Two atoms in a one-dimensional trap with a point barrier

Atoms A and B of masses 1 and 4 move on a continuous line, each in a harmonic trap with ħ = ω = 1, at whose centre sits a fixed point barrier C. Pairs repel by gδ(x − x′), with g(AB) = 5, g(AC) = 10 and g(BC) = 0.5. E is the third level of odd parity.

Bounds are rounded outwards (lower ones down, upper ones up). Gaps come from the printed numbers.

In mass-scaled coordinates this is a plane oscillator, where a pair of reduced mass μ makes a δ line of strength γ = g√μ: 5√(4/5) = 4.4721 for AB, 10√1 = 10.000 for AC and 0.5√4 = 1.0000 for BC. Each ordering fills a wedge of angle φ, with cos²φ = (4/5) × 1/1² = 4/5 (26.565°) for BAC, cos²φ = (4/5) × 4/4² = 1/5 (63.435°) for ABC and φ = 90° for ACB. Free levels are 2, 2, 4, 4, 4, 4, 6, 6, …, and hard cores on all three pairs give 3 + 180°/90.000° in ACB, so 4 ≤ E ≤ 5.

Weinstein weakens each line by letting it act on only n Hermite modes. With G their free resolvent, each negative eigenvalue of 1/γ + G(ε) is a level lifted above ε. One mode for each line lifts this level by less than 0.01.

Rayleigh–Ritz with polynomials in each wedge's polar coordinates gives upper bounds. Gaps are relative to the shift from 4, about 0.447.
n | trial functions | lower | upper | gap | time
1 | hard cores | 4.00 | 5.00 | 224% | 0.13 s
2 | 18 | 4.44 | 4.91 | 105% | 0.16 s
4 | 60 | 4.44623 | 4.44687 | 0.14% | 0.20 s
8 | 126 | 4.44668 | 4.44679 | 0.025% | 0.36 s
16 | 270 | 4.446763 | 4.446785 | 0.0049% | 0.85 s
32 | 432 | 4.4467798 | 4.4467843 | 0.0010% | 2.3 s
So 4.4467798 ≤ E ≤ 4.4467843. Eight modes give 4.254 without AB (whose trial ⟨V⟩ is 0.020), 4.008 without AC (whose trial ⟨V⟩ is 0.021) and 4.102 without BC (whose trial ⟨V⟩ is 0.219).

The same methods enclose the other low levels of this symmetry.
level | free | bounds (lower at n = 8) | all cores hard
lowest | 2 | [2.505119, 2.505156] | 1 + 180°/90.000° ≈ 3.000 in ACB
second | 2 | [3.322623, 3.322665] | 1 + 180°/63.435° ≈ 3.838 in ABC
fourth | 4 | [4.591626, 4.591630] | 1 + 360°/90.000° ≈ 5.000 in ACB
fifth | 4 | [5.28153, 5.28171] | 3 + 180°/63.435° ≈ 5.838 in ABC
sixth | 4 | [5.696385, 5.696388] | 1 + 360°/63.435° ≈ 6.675 in ABC

Scaling all couplings:
g(AB), g(AC), g(BC) | lower at n = 16 | upper
0.5, 1, 0.05 | 4.0727432 | 4.0727434
2.5, 5, 0.25 | 4.2826799 | 4.2826868
10, 20, 1 | 4.629629 | 4.629664
50, 100, 5 | 4.9100287 | 4.9100377